# Anderson's bound from overlapping clusters, with boundary terms: H₅⁻ as a straight chain with spacing 0.95 Å

H₅⁻, as a straight chain with spacing 0.95 Å. We keep all 6 electrons, in 5 atom-centred combinations of RHF/6-31G orbitals. They are 1 = s(H1), 2 = s(H2), 3 = s(H3), 4 = s(H4), 5 = s(H5). Only the Coulomb integrals (pp|qq) are kept, and the mean field of the others is included in h. Off-diagonal elements of h that are smaller than 30 millihartree are dropped.

H = Σ h_pq E_pq + ½ Σ (pq|rs) (E_pq E_rs − δ_qr E_ps), where E_pq = a†_p↑ a_q↑ + a†_p↓ a_q↓. It is defined by these rounded integrals, in units of 10 millihartree, with h_pq = h_qp and (pq|rs) = (qp|rs) = (rs|pq). Any others are zero.
h11 = −145, h22 = −178, h33 = −184, h44 = −178, h55 = −145, h12 = −30, h13 = 9, h23 = −37, h24 = 9, h34 = −37, h35 = 9, h45 = −30
(11|11) = 69, (11|22) = 44, (11|33) = 26, (11|44) = 18, (11|55) = 13, (22|22) = 87, (22|33) = 48, (22|44) = 27, (22|55) = 18, (33|33) = 84, (33|44) = 48, (33|55) = 26, (44|44) = 87, (44|55) = 44, (55|55) = 69

Proved bounds are rounded outwards, and the gaps between them come from the printed numbers. Means, estimates and other approximate numbers below are rounded one at a time, so a list of them can miss its exact total in the last digit, and one that shows as zero may just be small. The bounds and gains that are used to compare choices come from unrounded coefficients, so a proof with rounded ones can differ from them. Choices that are combined are tuned again together, so their gains do not simply add.

The aim is to bound the lowest energy E of 6 electrons from below. If H is a sum of terms H_c on small clusters, and each has the lowest level e_c, then every H_c − e_c is a sum of squares, and E ≥ Σ e_c. Let z1 = E_11 − 1 be the excess of electrons in orbital 1, S1 its spin, T12 = E_12 + E_21 a hop and P12 = (E_12² + E_21²)/2 a pair hop, and so on.

## A trial state

For an upper bound use a Gutzwiller state ψ. Start from the determinant with these molecular orbitals, given as unnormalized combinations of orbitals 1 to 5:
two electrons in each of (20, 10, −2, −3, 2), (2, −3, −2, 10, 20) and (−2, 11, 20, 11, −2)
Expand it in occupations of the original orbitals, and multiply each term by g_p for every doubly occupied p, with g = (0.7, 0.9, 0.85, 0.9, 0.7).
Summing exactly over its determinants gives ⟨z⟩ ≈ (0.42, −0.04, 0.24, −0.04, 0.42) and E ≤ −653.99.

## Making H short-ranged

Choose a few clusters so that every hop and exchange integral lies in one, preferring those whose couplings are strong and share an orbital: A = {1, 2, 3}, B = {1, 3, 4}, C = {2, 3, 4} and D = {3, 4, 5}. We allow at most four clusters of three orbitals, and stop sooner if an extra one would add little in that respect.
In terms of the z, H has the constant −518, the linear terms −9.5 z1 + 2.5 z2 + 6 z3 + 2.5 z4 − 9.5 z5, and the repulsion ½ Σ J_pq z_p z_q, with J_pq = (pp|qq). The repulsion reaches beyond the clusters, so split it into a part that fits inside them and a long-ranged part W(z) that is a sum of squares when the charges add up to zero. The more is kept inside, the less is lost with W. Tuned numerically for clusters that share each term equally, and rounded, the part inside is
14.7 z1² + 18.6 z2² + 16.9 z3² + 11.8 z4² + 25.7 z5² − 0.6 z1 z2 − 14.7 z1 z3 − 18.4 z1 z4 + 2.3 z2 z3 − 14.4 z2 z4 − 5.3 z3 z4 − 4.2 z3 z5 + 3.6 z4 z5
Exact elimination shows that the rest, W, is nonnegative for charges that add up to zero. So W(z − m) ≥ 0 for m = (0.4, 0, 0.2, 0, 0.4), which is near ⟨z⟩ and has the same sum as z. Dropping that square leaves W(z) − W(z − m), which has at most a constant and terms that are linear in z. Since Σ z = 1, we can also take a tuned chemical potential μ = 24.6 from every linear term and put it in the constant, which matters because the number of electrons in a cluster is not fixed. Then
H ≥ −506.732 − 4.92 z1 + 12.08 z2 + 19.8 z3 + 19.28 z4 − 15.82 z5 + 14.7 z1² + 18.6 z2² + 16.9 z3² + 11.8 z4² + 25.7 z5² − 0.6 z1 z2 − 14.7 z1 z3 − 18.4 z1 z4 + 2.3 z2 z3 − 14.4 z2 z4 − 5.3 z3 z4 − 4.2 z3 z5 + 3.6 z4 z5 − 30 T12 + 9 T13 − 37 T23 + 9 T24 − 37 T34 + 9 T35 − 30 T45

## Equal shares

Divide each term about equally among the clusters that contain it:
HA = −2.5 z1 + 6 z2 + 5 z3 + 7.3 z1² + 9.3 z2² + 4.2 z3² − 0.6 z1 z2 − 30 T12 − 7.3 z1 z3 + 4.5 T13 + 1.1 z2 z3 − 18.5 T23
HB = −2.42 z1 + 5 z3 + 6.4 z4 + 7.4 z1² + 4.2 z3² + 3.9 z4² − 7.4 z1 z3 + 4.5 T13 − 18.4 z1 z4 − 1.8 z3 z4 − 12.3 T34
HC = 6.08 z2 + 5 z3 + 6.4 z4 + 9.3 z2² + 4.2 z3² + 3.9 z4² + 1.2 z2 z3 − 18.5 T23 − 14.4 z2 z4 + 9 T24 − 1.8 z3 z4 − 12.3 T34
HD = 4.8 z3 + 6.48 z4 − 15.82 z5 + 4.3 z3² + 4 z4² + 25.7 z5² − 1.7 z3 z4 − 12.4 T34 − 4.2 z3 z5 + 9 T35 + 3.6 z4 z5 − 30 T45

| cluster | lowest level, rounded down, with its three best numbers of electrons |
| --- | --- |
| A | −59.29 with 2 (singlet); −61.99 with 3 (doublet); −61.98 with 4 (singlet) |
| B | −21.08 with 0 (singlet); −19.61 with 1 (doublet); −20.9 with 3 (doublet) |
| C | −37.99 with 2 (singlet); −38.34 with 3 (doublet); −39.14 with 4 (singlet) |
| D | −51.04 with 2 (singlet); −56.86 with 3 (doublet); −56.99 with 4 (singlet) |

So E ≥ −506.732 − 61.99 − 21.08 − 39.14 − 56.99 = −685.932.

## Where the clusters disagree

The bound can be low because we dropped a square, or because the separate ground states of the clusters fail to fit together into one state of all the electrons. To fit, they must at least agree about the orbitals that they share. We compare seven types of operator on those orbitals: charges, squared charges, products of charges, hops, spin couplings, pair hops and hops times charges, by which we mean (z_p + z_q) T_pq. Here are the means in those ground states, for up to three operators of each type, on which they differ most.

| operator | in each cluster | in ψ |
| --- | --- | --- |
| z1 | 0.12 in A, −1.00 in B | 0.42 |
| z3 | −0.09 in A, −1.00 in B, 0.09 in C, 0.66 in D | 0.24 |
| z4 | −1.00 in B, 0.57 in C, −0.02 in D | −0.04 |
| z1² | 0.41 in A, 1.00 in B | 0.52 |
| z3² | 0.20 in A, 1.00 in B, 0.49 in C, 0.69 in D | 0.49 |
| z4² | 1.00 in B, 0.63 in C, 0.46 in D | 0.44 |
| z1 z3 | −0.08 in A, 1.00 in B | 0.05 |
| T13 | −0.10 in A, 0.00 in B | −0.63 |
| S1·S3 | 0.08 in A, 0.00 in B | −0.04 |
| P13 | −0.06 in A, 0.00 in B | 0.03 |
| (z1 + z3) T13 | 0.38 in A, 0.00 in B | −0.25 |
| z2 z3 | −0.12 in A, −0.25 in C | −0.18 |
| T23 | 0.96 in A, 1.54 in C | 1.20 |
| S2·S3 | −0.11 in A, −0.24 in C | −0.15 |
| P23 | 0.11 in A, 0.25 in C | 0.15 |
| (z2 + z3) T23 | −0.13 in A, 0.37 in C | 0.15 |
| z3 z4 | 1.00 in B, −0.15 in C, −0.19 in D | −0.18 |
| T34 | 0.00 in B, 1.24 in C, 1.18 in D | 1.20 |
| S3·S4 | 0.00 in B, −0.14 in C, −0.13 in D | −0.15 |
| P34 | 0.00 in B, 0.15 in C, 0.14 in D | 0.15 |
| (z3 + z4) T34 | 0.00 in B, 0.49 in C, 0.45 in D | 0.15 |

Adding x times an operator to one cluster and taking it from another leaves the sum unchanged. To first order it raises the bound by x times the difference of the means, so it should be added where its mean is larger. But that holds only until another level of a cluster becomes its lowest, which can be almost at once, as tuning μ tends to leave two levels nearly tied. So the means are only a guide. Even operators that aren't in H can be moved.

Here is the bound when some types of operator may be moved in the best way, with μ and the split of the repulsion tuned again each time (computed, not proved). With exactly equal shares it is about −685.55, and all the types together would give about −667.05. To find which of them matter, add them one at a time, best first. Stop at four, or once all the rest would gain less than 1 millihartree or 8% of the remaining gap to the upper bound. Besides rounding, two things can make a proof fall short of these bounds: its tuning favours small coefficients, and leaves W a safety margin.

Alone: charges, −678.64; squared charges, −683.77; products of charges, −683.58; hops, −678.30; spin couplings, −679.92; pair hops, −682.25; hops times charges, −682.82. Take the hops.

Adding next: charges, −673.94; squared charges, −673.33; products of charges, −676.97; spin couplings, −676.16; pair hops, −678.25; hops times charges, −676.06. Take the squared charges.

Adding next: charges, −668.16; products of charges, −671.58; spin couplings, −673.09; pair hops, −673.25; hops times charges, −672.43. Take the charges.

## A second bound

Tuned again for that choice, and rounded, the part inside is
36.3 z1² + 40.3 z2² + 14 z3² + 23.6 z4² + 19.7 z5² + 42.6 z1 z2 − 0.2 z1 z3 − 0.1 z1 z4 + 16.8 z2 z3 + 3.9 z2 z4 + 0.1 z3 z4 − 16.8 z3 z5 + 9.3 z4 z5
Exact elimination shows that the new W is also nonnegative for charges that add up to zero. With the same m, and μ = 18.2,
H ≥ −510.6 − 18.7 z1 − 1.7 z2 + 26.6 z3 + 15 z4 − 2.1 z5 + 36.3 z1² + 40.3 z2² + 14 z3² + 23.6 z4² + 19.7 z5² + 42.6 z1 z2 − 0.2 z1 z3 − 0.1 z1 z4 + 16.8 z2 z3 + 3.9 z2 z4 + 0.1 z3 z4 − 16.8 z3 z5 + 9.3 z4 z5 − 30 T12 + 9 T13 − 37 T23 + 9 T24 − 37 T34 + 9 T35 − 30 T45

Letting the hops, squared charges and charges move, and rounding, gives
HA = −18.7 z1 − 7.3 z2 + 8.6 z3 + 36.3 z1² + 36.7 z2² + 4 z3² + 42.6 z1 z2 − 30 T12 − 0.1 z1 z3 + 8.9 T13 + 8.4 z2 z3 − 28.7 T23
HB = −0.1 z1 z3 + 0.1 T13 − 0.1 z1 z4
HC = 5.6 z2 + 5.3 z3 + 8.3 z4 + 3.6 z2² + 7 z3² + 0.6 z4² + 8.4 z2 z3 − 8.3 T23 + 3.9 z2 z4 + 9 T24 − 10.4 T34
HD = 12.7 z3 + 6.7 z4 − 2.1 z5 + 3 z3² + 23 z4² + 19.7 z5² + 0.1 z3 z4 − 26.6 T34 − 16.8 z3 z5 + 9 T35 + 9.3 z4 z5 − 30 T45

| cluster | lowest level, rounded down, with its three best numbers of electrons |
| --- | --- |
| A | −56.99 with 2 (singlet); −67.77 with 3 (doublet); −67.75 with 4 (singlet) |
| B | −0.2 with 0 (singlet); −0.18 with 2 (singlet); −0.2 with 6 (singlet) |
| C | −23.69 with 2 (singlet); −25.87 with 3 (doublet); −25.83 with 4 (singlet) |
| D | −63.79 with 2 (singlet); −63.87 with 3 (doublet); −63.87 with 4 (singlet) |

So E ≥ −510.6 − 67.77 − 0.2 − 25.87 − 63.87 = −668.31.

The lower bound is at most 14.32 below the upper bound. Evaluating each nonnegative part in ψ shows where that slack lies.

| part | slack |
| --- | --- |
| the dropped square W(z − m) | 0.00 |
| cluster A, above its lowest level | 2.77 |
| cluster B, above its lowest level | 0.14 |
| cluster C, above its lowest level | 9.06 |
| cluster D, above its lowest level | 2.35 |

## Result

So −668.31 ≤ E ≤ −653.99 is proved for this Hamiltonian. The window is 14.32 wide (about 143 millihartree). Diagonalizing in floating point gives E ≈ −654.74, which isn't part of the proof.

# The same method for H₅⁻ as a straight chain with spacing 1.15 Å

H₅⁻, as a straight chain with spacing 1.15 Å. We keep all 6 electrons, in 5 atom-centred combinations of RHF/6-31G orbitals. They are 1 = s(H1), 2 = s(H2), 3 = s(H3), 4 = s(H4), 5 = s(H5). Only the Coulomb integrals (pp|qq) are kept, and the mean field of the others is included in h. Off-diagonal elements of h that are smaller than 30 millihartree are dropped.

H = Σ h_pq E_pq + ½ Σ (pq|rs) (E_pq E_rs − δ_qr E_ps), where E_pq = a†_p↑ a_q↑ + a†_p↓ a_q↓. It is defined by these rounded integrals, in units of 10 millihartree, with h_pq = h_qp and (pq|rs) = (qp|rs) = (rs|pq). Any others are zero.
h11 = −135, h22 = −165, h33 = −172, h44 = −165, h55 = −135, h12 = −22, h13 = 6, h23 = −25, h24 = 5, h34 = −25, h35 = 6, h45 = −22
(11|11) = 66, (11|22) = 39, (11|33) = 22, (11|44) = 15, (11|55) = 11, (22|22) = 79, (22|33) = 41, (22|44) = 23, (22|55) = 15, (33|33) = 75, (33|44) = 41, (33|55) = 22, (44|44) = 79, (44|55) = 39, (55|55) = 66

The aim is to bound the lowest energy E of 6 electrons from below.

## A trial state

For an upper bound use a Gutzwiller state ψ. Start from the determinant with these molecular orbitals, given as unnormalized combinations of orbitals 1 to 5:
two electrons in each of (50, 26, −4, −7, 3), (3, −7, −4, 26, 50) and (−6, 25, 50, 25, −6)
Expand it in occupations of the original orbitals, and multiply each term by g_p for every doubly occupied p, with g = (0.65, 0.85, 0.8, 0.85, 0.65).
Summing exactly over its determinants gives ⟨z⟩ ≈ (0.40, −0.05, 0.31, −0.05, 0.40) and E ≤ −594.82.

## Making H short-ranged

Choose a few clusters so that every hop and exchange integral lies in one, preferring those whose couplings are strong and share an orbital: A = {1, 2, 3}, B = {1, 3, 4}, C = {2, 3, 4} and D = {3, 4, 5}. We allow at most four clusters of three orbitals, and stop sooner if an extra one would add little in that respect.
In terms of the z, H has the constant −504, the linear terms −15 z1 − 7.5 z2 − 8.5 z3 − 7.5 z4 − 15 z5, and the repulsion ½ Σ J_pq z_p z_q, with J_pq = (pp|qq). The repulsion reaches beyond the clusters, so split it into a part that fits inside them and a long-ranged part W(z) that is a sum of squares when the charges add up to zero. Tuned numerically for clusters that share each term equally, and rounded, the part inside is
12.6 z1² + 15.8 z2² + 16.5 z3² + 11.9 z4² + 26 z5² − 5 z1 z2 − 14.8 z1 z3 − 16 z1 z4 + 0.5 z2 z3 − 12 z2 z4 − 3.5 z3 z4 − 2.2 z3 z5 + 4.5 z4 z5
Exact elimination shows that the rest, W, is nonnegative for charges that add up to zero. So W(z − m) ≥ 0 for m = (0.4, −0.1, 0.3, 0, 0.4), which is near ⟨z⟩ and has the same sum as z. Dropping that square leaves W(z) − W(z − m), which has at most a constant and terms that are linear in z. Since Σ z = 1, we can also take a tuned chemical potential μ = 17.4 from every linear term and put it in the constant, which matters because the number of electrons in a cluster is not fixed. Then
H ≥ −498.616 − 5.04 z1 + 6.11 z2 + 7.05 z3 + 11.15 z4 − 16.64 z5 + 12.6 z1² + 15.8 z2² + 16.5 z3² + 11.9 z4² + 26 z5² − 5 z1 z2 − 14.8 z1 z3 − 16 z1 z4 + 0.5 z2 z3 − 12 z2 z4 − 3.5 z3 z4 − 2.2 z3 z5 + 4.5 z4 z5 − 22 T12 + 6 T13 − 25 T23 + 5 T24 − 25 T34 + 6 T35 − 22 T45

## Equal shares

Divide each term about equally among the clusters that contain it:
HA = −2.5 z1 + 3.1 z2 + 1.8 z3 + 6.3 z1² + 7.9 z2² + 4.1 z3² − 5 z1 z2 − 22 T12 − 7.4 z1 z3 + 3 T13 + 0.3 z2 z3 − 12.5 T23
HB = −2.54 z1 + 1.8 z3 + 3.7 z4 + 6.3 z1² + 4.1 z3² + 4 z4² − 7.4 z1 z3 + 3 T13 − 16 z1 z4 − 1.2 z3 z4 − 8.3 T34
HC = 3.01 z2 + 1.8 z3 + 3.7 z4 + 7.9 z2² + 4.1 z3² + 4 z4² + 0.2 z2 z3 − 12.5 T23 − 12 z2 z4 + 5 T24 − 1.2 z3 z4 − 8.3 T34
HD = 1.65 z3 + 3.75 z4 − 16.64 z5 + 4.2 z3² + 3.9 z4² + 26 z5² − 1.1 z3 z4 − 8.4 T34 − 2.2 z3 z5 + 6 T35 + 4.5 z4 z5 − 22 T45

| cluster | lowest level, rounded down, with its three best numbers of electrons |
| --- | --- |
| A | −38.04 with 2 (singlet); −41.6 with 3 (doublet); −42.47 with 4 (singlet) |
| B | −13.16 with 0 (singlet); −11.94 with 1 (doublet); −13.04 with 3 (doublet) |
| C | −23.55 with 2 (singlet); −24.06 with 3 (doublet); −24.05 with 4 (singlet) |
| D | −32.94 with 2 (singlet); −39.18 with 3 (doublet); −39.27 with 4 (singlet) |

So E ≥ −498.616 − 42.47 − 13.16 − 24.06 − 39.27 = −617.576.

## Where the clusters disagree

The bound can be low because we dropped a square, or because the separate ground states of the clusters fail to fit together into one state of all the electrons. Here are the means in those ground states, for up to three operators of each type, on which they differ most.

| operator | in each cluster | in ψ |
| --- | --- | --- |
| z1 | 0.40 in A, −1.00 in B | 0.40 |
| z3 | 0.62 in A, −1.00 in B, 0.14 in C, 0.69 in D | 0.31 |
| z4 | −1.00 in B, −0.11 in C, −0.04 in D | −0.05 |
| z1² | 0.52 in A, 1.00 in B | 0.50 |
| z3² | 0.67 in A, 1.00 in B, 0.44 in C, 0.72 in D | 0.49 |
| z4² | 1.00 in B, 0.17 in C, 0.45 in D | 0.42 |
| z1 z3 | 0.15 in A, 1.00 in B | 0.07 |
| T13 | −0.94 in A, 0.00 in B | −0.65 |
| S1·S3 | −0.09 in A, 0.00 in B | −0.04 |
| P13 | 0.08 in A, 0.00 in B | 0.03 |
| (z1 + z3) T13 | −0.53 in A, 0.00 in B | −0.29 |
| z2 z3 | −0.20 in A, −0.31 in C | −0.16 |
| T23 | 1.24 in A, 1.70 in C | 1.16 |
| S2·S3 | −0.15 in A, −0.36 in C | −0.15 |
| P23 | 0.15 in A, 0.30 in C | 0.13 |
| (z2 + z3) T23 | 0.42 in A, 0.09 in C | 0.19 |
| z3 z4 | 1.00 in B, −0.13 in C, −0.20 in D | −0.16 |
| T34 | 0.00 in B, 0.87 in C, 1.13 in D | 1.16 |
| S3·S4 | 0.00 in B, −0.12 in C, −0.11 in D | −0.15 |
| P34 | 0.00 in B, 0.10 in C, 0.11 in D | 0.13 |
| (z3 + z4) T34 | 0.00 in B, −0.06 in C, 0.46 in D | 0.19 |

Here is the bound when some types of operator may be moved in the best way, with μ and the split of the repulsion tuned again each time (computed, not proved). With exactly equal shares it is about −617.33, and all the types together would give about −603.26.

Alone: charges, −612.99; squared charges, −615.69; products of charges, −615.92; hops, −612.60; spin couplings, −612.47; pair hops, −614.79; hops times charges, −615.92. Take the spin couplings.

Adding next: charges, −609.61; squared charges, −610.23; products of charges, −610.94; hops, −609.58; pair hops, −610.54; hops times charges, −611.45. Take the hops.

Adding next: charges, −607.62; squared charges, −607.15; products of charges, −609.46; pair hops, −609.48; hops times charges, −609.35. Take the squared charges.

Adding next: charges, −604.05; products of charges, −606.46; pair hops, −607.09; hops times charges, −606.92. Take the charges.

## A second bound

Tuned again for that choice, and rounded, the part inside is
30.5 z1² + 33 z2² + 12.2 z3² + 25.2 z4² + 24.5 z5² + 30 z1 z2 − 5.8 z1 z3 − 1.7 z1 z4 + 9.2 z2 z3 + 2.3 z2 z4 + 1.5 z3 z4 − 11.8 z3 z5 + 16.3 z4 z5
Exact elimination shows that the new W is also nonnegative for charges that add up to zero. With the same m, and μ = 13.8,
H ≥ −501.54 − 14.96 z1 − 3.46 z2 + 14.34 z3 + 4.24 z4 − 8.96 z5 + 30.5 z1² + 33 z2² + 12.2 z3² + 25.2 z4² + 24.5 z5² + 30 z1 z2 − 5.8 z1 z3 − 1.7 z1 z4 + 9.2 z2 z3 + 2.3 z2 z4 + 1.5 z3 z4 − 11.8 z3 z5 + 16.3 z4 z5 − 22 T12 + 6 T13 − 25 T23 + 5 T24 − 25 T34 + 6 T35 − 22 T45

Letting the spin couplings, hops, squared charges and charges move, and rounding, gives
HA = −14.7 z1 − 6.6 z2 + 3.8 z3 + 28.8 z1² + 31.8 z2² + 5.5 z3² + 30 z1 z2 − 22 T12 − 2.9 z1 z3 + 4.2 T13 + 2.2 S1·S3 + 4.6 z2 z3 − 21.7 T23 − 4.4 S2·S3
HB = −0.26 z1 + 0.3 z4 + 1.7 z1² + 1.1 z3² + 0.7 z4² − 2.9 z1 z3 + 1.8 T13 − 2.2 S1·S3 − 1.7 z1 z4 + 0.5 z3 z4 − 0.5 T34 − 0.7 S3·S4
HC = 3.14 z2 + 2.6 z3 + 4.5 z4 + 1.2 z2² + 2.7 z3² + 0.5 z4² + 4.6 z2 z3 − 3.3 T23 + 4.4 S2·S3 + 2.3 z2 z4 + 5 T24 + 0.5 z3 z4 − 4.9 T34 + 1.9 S3·S4
HD = 7.94 z3 − 0.56 z4 − 8.96 z5 + 2.9 z3² + 24 z4² + 24.5 z5² + 0.5 z3 z4 − 19.6 T34 − 1.2 S3·S4 − 11.8 z3 z5 + 6 T35 + 16.3 z4 z5 − 22 T45

| cluster | lowest level, rounded down, with its three best numbers of electrons |
| --- | --- |
| A | −35.81 with 2 (singlet); −44.54 with 3 (doublet); −44.53 with 4 (singlet) |
| B | −0.78 with 1 (doublet); −0.81 with 3 (doublet); −0.8 with 5 (doublet) |
| C | −13.51 with 2 (singlet); −13.75 with 3 (doublet); −13.73 with 4 (singlet) |
| D | −40.72 with 2 (singlet); −43.52 with 3 (doublet); −43.51 with 4 (singlet) |

So E ≥ −501.54 − 44.54 − 0.81 − 13.75 − 43.52 = −604.16.

The lower bound is at most 9.34 below the upper bound.

| part | slack |
| --- | --- |
| the dropped square W(z − m) | 0.04 |
| cluster A, above its lowest level | 1.62 |
| cluster B, above its lowest level | 0.61 |
| cluster C, above its lowest level | 5.53 |
| cluster D, above its lowest level | 1.52 |
| rounding of the total and of the rows above | 0.02 |

## Result

So −604.16 ≤ E ≤ −594.82 is proved for this Hamiltonian. The window is 9.34 wide (about 93 millihartree). Diagonalizing in floating point gives E ≈ −595.45, which isn't part of the proof.

# The same method for H₅⁻ as a straight chain with spacing 1.70 Å

H₅⁻, as a straight chain with spacing 1.70 Å. We keep all 6 electrons, in 5 atom-centred combinations of RHF/6-31G orbitals. They are 1 = s(H1), 2 = s(H2), 3 = s(H3), 4 = s(H4), 5 = s(H5). Only the Coulomb integrals (pp|qq) are kept, and the mean field of the others is included in h. Off-diagonal elements of h that are smaller than 30 millihartree are dropped.

H = Σ h_pq E_pq + ½ Σ (pq|rs) (E_pq E_rs − δ_qr E_ps), where E_pq = a†_p↑ a_q↑ + a†_p↓ a_q↓. It is defined by these rounded integrals, in units of 10 millihartree, with h_pq = h_qp and (pq|rs) = (qp|rs) = (rs|pq). Any others are zero.
h11 = −114, h22 = −137, h33 = −142, h44 = −137, h55 = −114, h12 = −10, h13 = 3, h23 = −10, h34 = −10, h35 = 3, h45 = −10
(11|11) = 62, (11|22) = 30, (11|33) = 16, (11|44) = 10, (11|55) = 8, (22|22) = 68, (22|33) = 30, (22|44) = 16, (22|55) = 10, (33|33) = 63, (33|44) = 30, (33|55) = 16, (44|44) = 68, (44|55) = 30, (55|55) = 62

The aim is to bound the lowest energy E of 6 electrons from below.

## A trial state

For an upper bound use a Gutzwiller state ψ. Start from the determinant with these molecular orbitals, given as unnormalized combinations of orbitals 1 to 5:
two electrons in each of (20, 10, −1, −1, 1), (1, −1, −1, 10, 20) and (−3, 9, 20, 9, −3)
Expand it in occupations of the original orbitals, and multiply each term by g_p for every doubly occupied p, with g = (0.4, 0.65, 0.6, 0.65, 0.4).
Summing exactly over its determinants gives ⟨z⟩ ≈ (0.29, 0.02, 0.38, 0.02, 0.29) and E ≤ −475.27.

## Making H short-ranged

Choose a few clusters so that every hop and exchange integral lies in one, preferring those whose couplings are strong and share an orbital: A = {1, 2, 3}, B = {1, 3, 4}, C = {2, 3, 4} and D = {3, 4, 5}. We allow at most four clusters of three orbitals, and stop sooner if an extra one would add little in that respect.
In terms of the z, H has the constant −448, the linear terms −19 z1 − 17 z2 − 18.5 z3 − 17 z4 − 19 z5, and the repulsion ½ Σ J_pq z_p z_q, with J_pq = (pp|qq). The repulsion reaches beyond the clusters, so split it into a part that fits inside them and a long-ranged part W(z) that is a sum of squares when the charges add up to zero. Tuned numerically for clusters that share each term equally, and rounded, the part inside is
17.2 z1² + 18.2 z2² + 24.6 z3² + 18.7 z4² + 27.6 z5² + 0.5 z1 z2 − 2.2 z1 z3 − 6.5 z1 z4 + 9.8 z2 z3 − 2.5 z2 z4 + 11.9 z3 z4 + 8 z3 z5 + 11.6 z4 z5
Exact elimination shows that the rest, W, is nonnegative for charges that add up to zero. So W(z − m) ≥ 0 for m = (0.3, 0, 0.4, 0, 0.3), which is near ⟨z⟩ and has the same sum as z. Dropping that square leaves W(z) − W(z − m), which has at most a constant and terms that are linear in z. Since Σ z = 1, we can also take a tuned chemical potential μ = 12 from every linear term and put it in the constant, which matters because the number of electrons in a cluster is not fixed. Then
H ≥ −442.516 − 13.04 z1 − 9.07 z2 − 17.12 z3 − 11.29 z4 − 23.36 z5 + 17.2 z1² + 18.2 z2² + 24.6 z3² + 18.7 z4² + 27.6 z5² + 0.5 z1 z2 − 2.2 z1 z3 − 6.5 z1 z4 + 9.8 z2 z3 − 2.5 z2 z4 + 11.9 z3 z4 + 8 z3 z5 + 11.6 z4 z5 − 10 T12 + 3 T13 − 10 T23 − 10 T34 + 3 T35 − 10 T45

## Equal shares

Divide each term about equally among the clusters that contain it:
HA = −6.5 z1 − 4.5 z2 − 4.3 z3 + 8.6 z1² + 9.1 z2² + 6.2 z3² + 0.5 z1 z2 − 10 T12 − 1.1 z1 z3 + 1.5 T13 + 4.9 z2 z3 − 5 T23
HB = −6.54 z1 − 4.3 z3 − 3.8 z4 + 8.6 z1² + 6.2 z3² + 6.2 z4² − 1.1 z1 z3 + 1.5 T13 − 6.5 z1 z4 + 4 z3 z4 − 3.3 T34
HC = −4.57 z2 − 4.3 z3 − 3.8 z4 + 9.1 z2² + 6.2 z3² + 6.2 z4² + 4.9 z2 z3 − 5 T23 − 2.5 z2 z4 + 4 z3 z4 − 3.3 T34
HD = −4.22 z3 − 3.69 z4 − 23.36 z5 + 6 z3² + 6.3 z4² + 27.6 z5² + 3.9 z3 z4 − 3.4 T34 + 8 z3 z5 + 3 T35 + 11.6 z4 z5 − 10 T45

| cluster | lowest level, rounded down, with its three best numbers of electrons |
| --- | --- |
| A | −15.06 with 3 (doublet); −17.04 with 4 (singlet); −5.68 with 5 (doublet) |
| B | −3.77 with 3 (doublet); −3.36 with 4 (singlet); −3.85 with 5 (doublet) |
| C | −7.2 with 3 (doublet); −7.24 with 4 (singlet); 0.31 with 5 (doublet) |
| D | −6.35 with 2 (singlet); −16.33 with 3 (doublet); −16.39 with 4 (singlet) |

So E ≥ −442.516 − 17.04 − 3.85 − 7.24 − 16.39 = −487.036.

## Where the clusters disagree

The bound can be low because we dropped a square, or because the separate ground states of the clusters fail to fit together into one state of all the electrons. Here are the means in those ground states, for up to three operators of each type, on which they differ most.

| operator | in each cluster | in ψ |
| --- | --- | --- |
| z1 | 0.36 in A, 0.99 in B | 0.29 |
| z3 | 0.60 in A, 0.20 in B, 0.01 in C, 0.64 in D | 0.38 |
| z4 | 0.81 in B, 0.63 in C, 0.01 in D | 0.02 |
| z1² | 0.46 in A, 0.99 in B | 0.35 |
| z3² | 0.64 in A, 0.20 in B, 0.45 in C, 0.66 in D | 0.48 |
| z4² | 0.81 in B, 0.64 in C, 0.41 in D | 0.31 |
| z1 z3 | 0.12 in A, 0.19 in B | 0.05 |
| T13 | −0.96 in A, −0.20 in B | −0.72 |
| S1·S3 | −0.11 in A, 0.00 in B | −0.07 |
| P13 | 0.06 in A, 0.00 in B | 0.02 |
| (z1 + z3) T13 | −0.57 in A, −0.20 in B | −0.40 |
| z2 z3 | −0.15 in A, −0.25 in C | −0.10 |
| T23 | 1.22 in A, 1.47 in C | 0.98 |
| S2·S3 | −0.16 in A, −0.29 in C | −0.13 |
| P23 | 0.11 in A, 0.15 in C | 0.07 |
| (z2 + z3) T23 | 0.49 in A, 0.36 in C | 0.32 |
| z3 z4 | 0.01 in B, −0.20 in C, −0.17 in D | −0.10 |
| T34 | 0.78 in B, 1.17 in C, 1.18 in D | 0.98 |
| S3·S4 | 0.00 in B, −0.12 in C, −0.13 in D | −0.13 |
| P34 | 0.00 in B, 0.07 in C, 0.10 in D | 0.07 |
| (z3 + z4) T34 | 0.78 in B, 0.55 in C, 0.52 in D | 0.32 |

Here is the bound when some types of operator may be moved in the best way, with μ and the split of the repulsion tuned again each time (computed, not proved). With exactly equal shares it is about −486.84, and all the types together would give about −477.09.

Alone: charges, −484.16; squared charges, −485.00; products of charges, −486.10; hops, −485.59; spin couplings, −483.82; pair hops, −485.97; hops times charges, −485.50. Take the spin couplings.

Adding next: charges, −482.32; squared charges, −482.82; products of charges, −483.36; hops, −483.14; pair hops, −483.28; hops times charges, −483.39. Take the charges.

Adding next: squared charges, −478.91; products of charges, −482.20; hops, −481.81; pair hops, −482.07; hops times charges, −482.16. Take the squared charges.

Adding next: products of charges, −478.59; hops, −477.54; pair hops, −478.03; hops times charges, −478.67. Take the hops.

## A second bound

Tuned again for that choice, and rounded, the part inside is
26.1 z1² + 27.1 z2² + 13 z3² + 26.7 z4² + 27.7 z5² + 18.4 z1 z2 − 7.3 z1 z3 − 2.1 z1 z4 + 4.7 z2 z3 + 1.9 z2 z4 + 4.3 z3 z4 − 5.6 z3 z5 + 19.5 z4 z5
Exact elimination shows that the new W is also nonnegative for charges that add up to zero. With the same m, and μ = 11.1,
H ≥ −446.706 − 15.44 z1 − 11.5 z2 − 1.33 z3 − 11.04 z4 − 17.08 z5 + 26.1 z1² + 27.1 z2² + 13 z3² + 26.7 z4² + 27.7 z5² + 18.4 z1 z2 − 7.3 z1 z3 − 2.1 z1 z4 + 4.7 z2 z3 + 1.9 z2 z4 + 4.3 z3 z4 − 5.6 z3 z5 + 19.5 z4 z5 − 10 T12 + 3 T13 − 10 T23 − 10 T34 + 3 T35 − 10 T45

Letting the spin couplings, charges, squared charges and hops move, and rounding, gives
HA = −15.6 z1 − 10.3 z2 − 0.7 z3 + 24.1 z1² + 26 z2² + 5.5 z3² + 18.4 z1 z2 − 10 T12 − 3.6 z1 z3 + 0.9 T13 + 2.3 S1·S3 + 2.4 z2 z3 − 10 T23 − 0.3 S2·S3
HB = 0.16 z1 − 0.2 z3 − 0.1 z4 + 2 z1² + 1.1 z3² + 0.7 z4² − 3.7 z1 z3 + 2.1 T13 − 2.3 S1·S3 − 2.1 z1 z4 + 1.4 z3 z4 − 0.1 T34 − 0.1 S3·S4
HC = −1.2 z2 − 1.3 z3 − 0.8 z4 + 1.1 z2² + 1.1 z3² + 1.1 z4² + 2.3 z2 z3 + 0.3 S2·S3 + 1.9 z2 z4 + 1.4 z3 z4 − 0.4 T34 − 0.2 S3·S4
HD = 0.87 z3 − 10.14 z4 − 17.08 z5 + 5.3 z3² + 24.9 z4² + 27.7 z5² + 1.5 z3 z4 − 9.5 T34 + 0.3 S3·S4 − 5.6 z3 z5 + 3 T35 + 19.5 z4 z5 − 10 T45

| cluster | lowest level, rounded down, with its three best numbers of electrons |
| --- | --- |
| A | −6.14 with 2 (singlet); −14.9 with 3 (doublet); −14.84 with 4 (singlet) |
| B | −0.7 with 3 (doublet); −0.71 with 5 (doublet); −0.74 with 6 (singlet) |
| C | 1.4 with 2 (singlet); −0.5 with 3 (doublet); −0.5 with 4 (singlet) |
| D | −6.52 with 2 (singlet); −14.97 with 3 (doublet); −14.93 with 4 (singlet) |

So E ≥ −446.706 − 14.9 − 0.74 − 0.5 − 14.97 = −477.816.

The lower bound is at most 2.55 below the upper bound.

| part | slack |
| --- | --- |
| the dropped square W(z − m) | 0.10 |
| cluster A, above its lowest level | 0.84 |
| cluster B, above its lowest level | 0.43 |
| cluster C, above its lowest level | 0.38 |
| cluster D, above its lowest level | 0.79 |
| rounding of the total and of the rows above | 0.01 |

## Result

So, rounding outwards, −477.82 ≤ E ≤ −475.27 is proved for this Hamiltonian. The window is 2.55 wide (about 26 millihartree). Diagonalizing in floating point gives E ≈ −475.67, which isn't part of the proof.